Anticommutation bounds for the Kitaev model in a field on a 13-site fragment of the honeycomb lattice

With Pauli matrices X, Y, Z on 13 sites, H is the sum of
2XᵢXⱼ on i–j = 1–4, 2–5, 3–6, 7–8, 10–12, 11–13
2YᵢYⱼ on i–j = 4–7, 8–11, 9–10
ZᵢZⱼ on i–j = 1–2, 3–4, 5–8, 6–9, 7–10, 12–13
−2Zᵢ on every site
Bound its lowest eigenvalue E₀.

Bounds, including those on the stars' eigenvalues, are rounded outwards (lower ones down, upper ones up). Percentages come from the printed bounds.

The 28 terms alone give E₀ ≥ −22×2 − 6×1 = −50. If strings P anticommute in pairs, (Σ cP)² = Σ c². Split H into such groups, and add up their minima:
  2X₁X₄ + 2Y₄Y₇ − 2Z₄ ≥ −√12
  2X₂X₅ − 2Z₂ ≥ −√8
  2X₃X₆ − 2Z₃ ≥ −√8
  2X₇X₈ − 2Z₈ ≥ −√8
  2X₁₀X₁₂ + 2Y₉Y₁₀ − 2Z₁₀ ≥ −√12
  2X₁₁X₁₃ + 2Y₈Y₁₁ − 2Z₁₁ ≥ −√12
  the 13 terms left, one by one, ≥ −20
So E₀ ≥ −3×√12 − 3×√8 − 6×1 − 7×2 ≥ −38.878.

Halving some terms between two groups does better:
  X₁X₄ + Y₄Y₇ − 2Z₄ ≥ −√6
  X₁X₄ − 2Z₁ ≥ −√5
  X₂X₅ − 2Z₂ ≥ −√5
  X₂X₅ − 2Z₅ ≥ −√5
  X₃X₆ − 2Z₃ ≥ −√5
  X₃X₆ − 2Z₆ ≥ −√5
  X₇X₈ + Y₄Y₇ − 2Z₇ ≥ −√6
  X₇X₈ + Y₈Y₁₁ − 2Z₈ ≥ −√6
  X₁₀X₁₂ + Y₉Y₁₀ − 2Z₁₀ ≥ −√6
  X₁₀X₁₂ − 2Z₁₂ ≥ −√5
  X₁₁X₁₃ + Y₈Y₁₁ − 2Z₁₁ ≥ −√6
  X₁₁X₁₃ − 2Z₁₃ ≥ −√5
  Y₉Y₁₀ − 2Z₉ ≥ −√5
  the 6 terms left, one by one, ≥ −6
So E₀ ≥ −5×√6 − 8×√5 − 6×1 ≥ −36.136.

Or split H into stars, each with the field on a site and half of each of its bonds. Their lowest eigenvalues are at least −2.693 for {1,2,3,5,6,9,12,13}, −2.873 for {4,7,8,10} and −2.45 for {11}, so E₀ ≥ −35.486.

From above, take a stabilizer state with Z₁ = Z₃ = Z₆ = Z₈ = Z₉ = Z₁₀ = Z₁₁ = Z₁₂ = Z₁₃ = +1 and X₂X₅ = Y₄Y₇ = −1. Then Z₆Z₉ = Z₆·Z₉ = +1 (frustrated) and Z₁₂Z₁₃ = Z₁₂·Z₁₃ = +1 (frustrated). The other 15 terms average 0, as each anticommutes with one of these (X₁X₄ with Z₁, X₃X₆ with Z₃, X₇X₈ with Z₈, X₁₀X₁₂ with Z₁₀, X₁₁X₁₃ with Z₁₁, Y₈Y₁₁ with Z₈, Y₉Y₁₀ with Z₉, Z₁Z₂ with X₂X₅, …). So E₀ ≤ −11×2 + 2×1 = −20.

A Lanczos vector on 8192 states certifies E₀ ≤ −25.97329. Relative to that upper bound, the groups are 39% off, the stars 37% and the stabilizer state 23%. A moment bound minimizes ⟨H⟩ requiring only ⟨O†O⟩ ≥ 0, for O in the span of 1 and:
  the 39 single Paulis (131 moments after symmetry): E₀ ≥ −29.999, 15% off
  the 28 terms, knowing only which anticommute (Lovász): E₀ ≥ −35.398, 36% off
  the terms, with their true products (349 moments): E₀ ≥ −26.373, 1.5% off
  + all strings on a site or bond (1271 moments, 1 s): E₀ ≥ −25.999, 0.099% off
  + products of touching terms (1657 moments, 2 s): E₀ ≥ −25.9794, 0.024% off

Uncertified means of each type of term:
term | Lovász | last relaxation | a ground state
XX | −0.361 | −0.563 | −0.562
YY | −0.350 | −0.467 | −0.465
ZZ | −0.898 | 0.558 | 0.561
Z | 0.906 | 0.760 | 0.762